Blume–Capel model on the fcc lattice, with J₁, J₂, J₃ and D

The infinite fcc lattice consists of the integer points (x, y, z) with x + y + z even, with metric R² = x² + y² + z². Each site has a spin S = 0 or ±1, and H = Σ J SᵢSⱼ + Σ D Sᵢ², counting each pair once, with couplings labelled by symmetry class.

class | R² | example | pairs per site
1 | 2 | (0,0,0) to (1,1,0) | 6
2 | 4 | (0,0,0) to (2,0,0) | 3
3 | 6 | (0,0,0) to (2,1,1) | 12

Bound the ground-state energy per site, E₀, for (J₁, J₂, J₃, D) = (−3, −1, 1, −1), (−2, 1, 1, 9), (−4, 1, 1, −3), (6, 5, 1, 8), (−5, 1, −1, 1), (3, −1, 1, −1) and (10, 7, −10, 42).

With spatial averages Q = ⟨S²⟩ and C = ⟨SᵢSⱼ⟩, the energy per site is E = 6J₁C₁ + 3J₂C₂ + 12J₃C₃ + DQ. An inequality that holds in every state of a small cluster can be averaged over all the cluster's symmetry images. That makes it a linear constraint on these moments in any configuration, periodic or not. Below, a, b, c, … are the values on a cluster's sites, in order, and brackets give the classes of their pairs. Each step adds a constraint that the last optimum violates, and minimizes E again. The steps were picked from a wider search, with the final certificate known.

For (−3, −1, 1, −1), E = −Q − 18C₁ − 3C₂ + 12C₃. Term by term, E ≥ −34 at the moments (Q, C₁, C₂, C₃) = (1, 1, 1, −1).
On the triangle a (0,0,0), b (1,1,0), c (−1,0,1) [ab, ac in class 1; bc in 3], the integer N = 2a−b−c has ⟨N⟩ = 0 and ⟨N²⟩ = 6Q − 8C₁ + 2C₃, so N(N−1) ≥ 0 gives L₁ = 3Q − 4C₁ + C₃ ≥ 0. It was −2 at the last optimum; now linear programming gives E ≥ −25 at (1, 1/2, 1, −1).
On the right triangle a (0,0,0), b (2,0,0), c (0,1,1) [ac in 1; ab in 2; bc in 3], (2a−b−c)(2a−b−c−1) ≥ 0 gives L₂ = 3Q − 2C₁ − 2C₂ + C₃ ≥ 0. It was −1; now E ≥ −47/2 at (1, 1/2, 1/2, −1).
On the sites of L₁, −ab − ac + bc ≥ −1 in all 3³ states, so L₃ = 1 − 2C₁ + C₃ ≥ 0. It was −1; now E ≥ −16 at (1, 0, 1, −1).
On the sites of L₂, −ab − ac + bc ≥ −1 in all 3³ states, so L₄ = 1 − C₁ − C₂ + C₃ ≥ 0. It was −1; now E ≥ −13 at (1, 0, 0, −1).
On (1,2,−1), (0,0,0), (2,1,1) [all pairs in class 3], ab + ac + bc ≥ −1 in all 3³ states, so L₅ = 1 + 3C₃ ≥ 0. It was −2; now E ≥ −12 at (1, 1/3, 1/3, −1/3).
The certificate is E + 12 = (15/2)L₃ + 3L₄ + (1/2)L₅ + (1 − Q), in which no term is negative. From above, a search of periodic cells suggests S = −1 where z ≡ 0, 1 mod 4; otherwise S = +1 (4-site cell). Per cell SᵢSⱼ sums to 8 over 24, 4 over 12 and −16 over 48 pairs, which matches the optimum, so E₀ = −12.
Relative to the ordering energy (a uniformly random configuration’s energy minus this one’s), −2/3 + 12 = 34/3, the gap went 194%, 115%, 101%, 35%, 8.8%, 0, and dropping one constraint reopens it to 44% (L₃), 18% (L₄) or 8.8% (L₅). For general couplings the multipliers are (3J₂ − 6J₁)/2 on L₃, −3J₂ on L₄, (2J₁ + J₂ + 8J₃)/2 on L₅ and −D on (1 − Q). Varying J₂ alone, the proof holds for −2 ≤ J₂ ≤ 0. Below −2 the structure is beaten by S = −1 everywhere, with moments (1, 1, 1, 1).

For (−2, 1, 1, 9), E = 9Q − 12C₁ + 3C₂ + 12C₃. With L₁ to L₅, E ≥ −6 at (0, −1/12, −1, −1/3).
On (0,0,0), (2,0,0), (1,1,0) [ac, bc in 1; ab in 2], (2c−a−b)(2c−a−b−1) ≥ 0 gives L₆ = 3Q − 4C₁ + C₂ ≥ 0. It was −2/3; now E ≥ −4 at (0, −1/12, −1/3, −1/3).
On the centred triangle a (0,1,−1), b (−1,−1,0), c (0,0,0), d (1,0,1), add these lines, whose means follow the arrows:
  2c² + a² + b² + d² → 5Q
  −3(ac + bc + cd) → −9C₁
  2(ab + ad + bd) → 6C₃
Over 3⁴ states the least sum is 0, so L₇ = 5Q − 9C₁ + 6C₃ ≥ 0. It was −5/4, but (0, −2/9, −8/9, −1/3) still reaches −4.
On the tetrahedron a (2,1,−1), b (0,0,0), c (0,2,0), d (2,1,1), add:
  a² + b² + c² + d² → 4Q
  2(ad + bc) → 4C₂
  2(ab + ac + bd + cd) → 8C₃
Over 3⁴ states the least sum is 0, so L₈ = Q + C₂ + 2C₃ ≥ 0. It was −14/9; now E ≥ −12/23 at (21/23, 11/23, −19/23, −1/23).
On the square a (1,−1,0), b (0,0,0), c (2,0,0), d (1,1,0) [ab, ac, bd, cd in 1; ad, bc in 2], N = a−b−c+d has ⟨N⟩ = 0 and ⟨N²⟩ = 4Q − 8C₁ + 4C₂, so N(N−1) ≥ 0 gives L₉ = Q − 2C₁ + C₂ ≥ 0. It was −20/23; now E ≥ 0 at (0, 0, 0, 0).
The certificate is E = (6/5)L₇ + (12/5)L₈ + (3/5)L₉. Take S = 0 everywhere. Per cell SᵢSⱼ sums to 0 over 6, 0 over 3 and 0 over 12 pairs, which matches the optimum, so E₀ = 0.
Relative to the ordering energy, 6, the gap went 100%, 67%, 67%, 8.7%, 0, and dropping one constraint reopens it to 44% (L₇), 44% (L₈) or 8.7% (L₉). For general couplings the multipliers are (4J₃ − 2J₁ − 2J₂)/5 on L₇, (6J₁ + 6J₂ + 18J₃)/5 on L₈, (9J₂ − 6J₁ − 18J₃)/5 on L₉ and 2J₁ − J₂ − 4J₃ + D on Q. Varying J₂ alone, the proof holds for 2/3 ≤ J₂ ≤ 1.

For (−4, 1, 1, −3), E = −3Q − 24C₁ + 3C₂ + 12C₃. With L₁ to L₉, E ≥ −16 at (1, 1/3, −1/3, −1/3).
On a (0,1,−1), b (0,0,0), c (2,0,0), d (1,1,0), e (1,2,1), add:
  ab − (ad + bd + cd + de) → −3C₁
  bc → C₂
  ac + ae + be + ce → 4C₃
Over 3⁵ states the least sum is −2, so L₁₀ = 2 − 3C₁ + C₂ + 4C₃ ≥ 0. It was −2/3; now E ≥ −108/7 at (1, 3/7, −1/7, −1/7).
On a (1,2,−1), b (0,0,0), c (2,0,0), d (1,1,0), e (0,1,1), f (2,1,1), add:
  2d² → 2Q
  be + cf − 2(ad + bd + cd + de + df) → −8C₁
  bc + ef → 2C₂
  ab + ac + ae + af + bf + ce → 6C₃
Over 3⁶ states the least sum is −2, so L₁₁ = 1 + Q − 4C₁ + C₂ + 3C₃ ≥ 0. It was −2/7; now E ≥ −15 at (1, 1/2, 0, 0).
The certificate is E + 15 = (15/2)L₃ + (3/2)L₉ + (3/2)L₁₁ + 6(1 − Q). Take S = −1 where x + y − z ≡ 0, 2 mod 8; otherwise S = +1 (4-site cell). Per cell SᵢSⱼ sums to 12 over 24, 0 over 12 and 0 over 48 pairs, which matches the optimum, so E₀ = −15.
Relative to the ordering energy, −2 + 15 = 13, the gap went 7.7%, 3.3%, 0, and dropping one constraint reopens it to 7.7% (L₃), 7.7% (L₉) or 3.3% (L₁₁). As C₃ = −(1/2)L₃ − (1/2)L₉ + (1/2)L₁₁, any configuration within ε of E₀ has −(1/3)ε ≤ C₃ ≤ (1/3)ε.

For (6, 5, 1, 8), E = 8Q + 36C₁ + 15C₂ + 12C₃. With L₁ to L₁₁, E ≥ −45 at (0, −1, −1, 1/2).
On (0,0,0), (2,0,0) [in class 2], a² + b² + 2ab ≥ 0 in all 3² states, so L₁₂ = Q + C₂ ≥ 0. It was −1; now E ≥ −43 at (1, −1, −1, 0).
On (0,0,0), (1,1,0), (1,0,1) [all pairs in class 1], ab + ac + bc ≥ −1 in all 3³ states, so L₁₃ = 1 + 3C₁ ≥ 0. It was −2; now E ≥ −19 at (1, −1/3, −1, 0).
On the sites of L₆, a² + b² + 2ab + ac + bc ≥ 0 in all 3³ states, so L₁₄ = Q + C₁ + C₂ ≥ 0. It was −1/3; now E ≥ −16 at (1, −1/3, −2/3, −1/6).
On the sites of L₆, ab + ac + bc ≥ −1 in all 3³ states, so L₁₅ = 1 + 2C₁ + C₂ ≥ 0. It was −1/3; now E ≥ −41/3 at (2/3, −1/3, −1/3, −1/6).
On the regular octahedron a (1,0,−1), b (1,−1,0), c (0,0,0), d (2,0,0), e (1,1,0), f (1,0,1), add:
  a² + b² + c² + d² + e² + f² → 6Q
  2(ab + ac + ad + ae + bc + bd + bf + ce + cf + de + df + ef) → 24C₁
  2(af + be + cd) → 6C₂
Over 3⁶ states the least sum is 0, so L₁₆ = Q + 4C₁ + C₂ ≥ 0. It was −1; now E ≥ −7 at (1, −1/6, −1/3, −1/3).
The certificate is E + 7 = 6L₈ + 9L₁₆ + 7(1 − Q). Take S = −1 where x + y − z ≡ 0 mod 4; otherwise S = +1 (2-site cell). Per cell SᵢSⱼ sums to 0 over 12, −6 over 6 and 0 over 24 pairs, and the moments are (1, 0, −1, 0), so E₀ = −7.
Relative to the ordering energy, 16/3 + 7 = 37/3, the gap went 308%, 292%, 97%, 73%, 54%, 0, and dropping one constraint reopens it to 24% (L₈) or 54% (L₁₆). The simpler choice of S = 0 everywhere has moments (0, 0, 0, 0), so the certificate's nonzero term is 1 − Q = 1, and it lies 7·1 = 7 above the lower bound.

For (−5, 1, −1, 1), E = Q − 30C₁ + 3C₂ − 12C₃. With L₁ to L₁₆, E ≥ −38 at (1, 1, 1, 1).
The certificate is E + 38 = 3L₉ + 2(1 − Q) + 24(1 − C₁) + 12(1 − C₃). Take S = −1 everywhere. Per cell SᵢSⱼ sums to 6 over 6, 3 over 3 and 12 over 12 pairs, which matches the optimum, so E₀ = −38.
As C₂ = 1 + L₉ + (1 − Q) − 2(1 − C₁), and C₂ ≤ 1 always, any configuration within ε of E₀ has 1 − (1/12)ε ≤ C₂ ≤ 1.

For (3, −1, 1, −1), E = −Q + 18C₁ − 3C₂ + 12C₃. With L₁ to L₁₆, E ≥ −14 at (1, −1/3, 1, −1/3).
The certificate is E + 14 = 4L₅ + 6L₁₃ + (1 − Q) + 3(1 − C₂). Take S = −1 where y ≡ 0 mod 2; otherwise S = +1 (2-site cell). Per cell SᵢSⱼ sums to −4 over 12, 6 over 6 and −8 over 24 pairs, which matches the optimum, so E₀ = −14.
Relative to the ordering energy, −2/3 + 14 = 40/3, dropping one constraint reopens the gap to 30% (L₅) or 23% (L₁₃). For general couplings the multipliers are 4J₃ on L₅, 2J₁ on L₁₃, −D on (1 − Q) and −3J₂ on (1 − C₂). Varying J₃ alone, the proof holds for J₃ ≥ 0.

For (10, 7, −10, 42), E = 42Q + 60C₁ + 21C₂ − 120C₃. With L₁ to L₁₆, E ≥ −120 at (0, 0, 0, 1).
On (0,0,0), (2,1,1) [in class 3], (a−b)(a−b−1) ≥ 0 gives L₁₇ = Q − C₃ ≥ 0. It was −1; now E ≥ −99 at (1, 0, −1, 1).
On (2,0,0), (1,1,0), (0,−1,1) [ab in 1; ac, bc in 3], (a+b−2c)(a+b−2c−1) ≥ 0 gives L₁₈ = 3Q + C₁ − 4C₃ ≥ 0. It was −1; now E ≥ −69 at (1, 0, −1, 3/4).
On a (0,0,0), b (2,0,0), c (0,2,0), d (2,2,0), e (1,0,1), f (0,1,1), g (2,1,1), k (1,2,1), l (1,1,2), add:
  8l² + 2(a² + b² + c² + d² + e² + f² + g² + k²) → 24Q
  8(el + fl + gl + kl) + 3(ef + eg + fk + gk) − (ae + af + be + bg + cf + ck + dg + dk) → 36C₁
  3(ab + ac + bd + cd) → 12C₂
  −5(ag + ak + bf + bk + ce + cg + de + df) − 8(al + bl + cl + dl) → −72C₃
Over 3⁹ states the least sum is −8, so L₁₉ = 2 + 6Q + 9C₁ + 3C₂ − 18C₃ ≥ 0. It was −17/2; now E ≥ −92/7 at (4/21, 0, −4/21, 1/7).
On a cluster of 9 sites, optimized weights (not listed), checked on all 3⁹ states, give L₂₀ = 4 + 37Q + 48C₁ + 16C₂ − 90C₃ ≥ 0. It was −34/7; now E ≥ −37/3 at (1, 0, −1, 5/18).
On a (1,0,−1), b (0,1,−1), c (1,−1,0), d (0,0,0), e (2,0,0), f (−1,1,0), g (1,1,0), k (0,2,0), l (2,2,0), m (1,0,1), o (0,1,1), add:
  2(a² + b² + c² + e² + f² + k² + m² + o²) → 16Q
  8(ce + fk) + 4(ac + ae + bf + bk + cm + em + fo + ko) + 2(eg + gk) + cd + df − 6(ab + mo) → 42C₁
  8(am + bo) + 2(el + kl) − (cg + fg) → 18C₂
  −2(al + bl + lm + lo) − 6(ao + bm) − 8(af + ak + bc + be + co + eo + fm + km) → −84C₃
  2(cl + fl) − 2(ck + ef) → 0, in a further class 5, with R² = 10
Over 3¹¹ states the least sum is −20, so L₂₁ = 10 + 8Q + 21C₁ + 9C₂ − 42C₃ ≥ 0. It was −8/3; now E ≥ −289/24 at (19/24, 1/4, −7/24, 65/144).
On the octahedron a (1,0,−1), b (0,1,−1), c (0,0,0), d (2,2,0), e (2,1,1), f (1,2,1) [ab, ac, bc, de, df, ef in 1; ad, ae, bd, bf, ce, cf in 3; af, be, cd in a further class 4, with R² = 8], N = a+b+c−d−e−f has ⟨N⟩ = 0 and ⟨N²⟩ = 6Q + 12C₁ − 12C₃ − 6C₄, so N(N−1) ≥ 0 gives Q + 2C₁ − 2C₃ − C₄ ≥ 0. On a (0,0,0), b (2,0,0), c (0,2,0), d (2,1,1), e (1,2,1), f (0,0,2), g (1,1,2) [bd, ce, de, dg, eg, fg in 1; ab, ac, af in 2; ad, ae, ag, be, bg, cd, cg, df, ef in 3; bc, bf, cf in 4], N = 3a+b+c−2d−2e+f−2g has ⟨N⟩ = 0 and ⟨N²⟩ = 24Q + 12C₁ + 18C₂ − 60C₃ + 6C₄, so N(N−1) ≥ 0 gives 4Q + 2C₁ + 3C₂ − 10C₃ + C₄ ≥ 0. Adding these two cancels C₄ and leaves L₂₂ = 5Q + 4C₁ + 3C₂ − 12C₃ ≥ 0. It was −4/3; now E ≥ −137/12 at (11/12, −1/6, 1/12, 25/72).
The certificate is E + 137/12 = (871/192)L₁₉ + (5/16)L₂₀ + (7/64)L₂₁ + (15/32)L₂₂. Take S = −1 where 2x + z ≡ 0, 1 mod 4; otherwise S = +1 (4-site cell). Per cell SᵢSⱼ sums to −8 over 24, 4 over 12 and 16 over 48 pairs, and the moments are (1, −1/3, 1/3, 1/3), so −137/12 ≤ E₀ ≤ −11. The gap, (5/16)·(1/3) + (15/32)·(2/3) = 5/12, comes from L₂₀ = 1/3 and L₂₂ = 2/3. The search did not close it.
Relative to the ordering energy, 28 + 11 = 39, the gap went 279%, 226%, 149%, 5.5%, 3.4%, 2.7%, 1.1%, and dropping one constraint widens it to 6.8% (L₁₉), 2.8% (L₂₀), 1.2% (L₂₁) or 2.7% (L₂₂). The simpler choice of S = 0 everywhere has moments (0, 0, 0, 0), so the certificate's nonzero terms are L₁₉ = 2, L₂₀ = 4 and L₂₁ = 10, and it lies (871/192)·2 + (5/16)·4 + (7/64)·10 = 137/12 above the lower bound.

The searches whose results were kept took 1 s.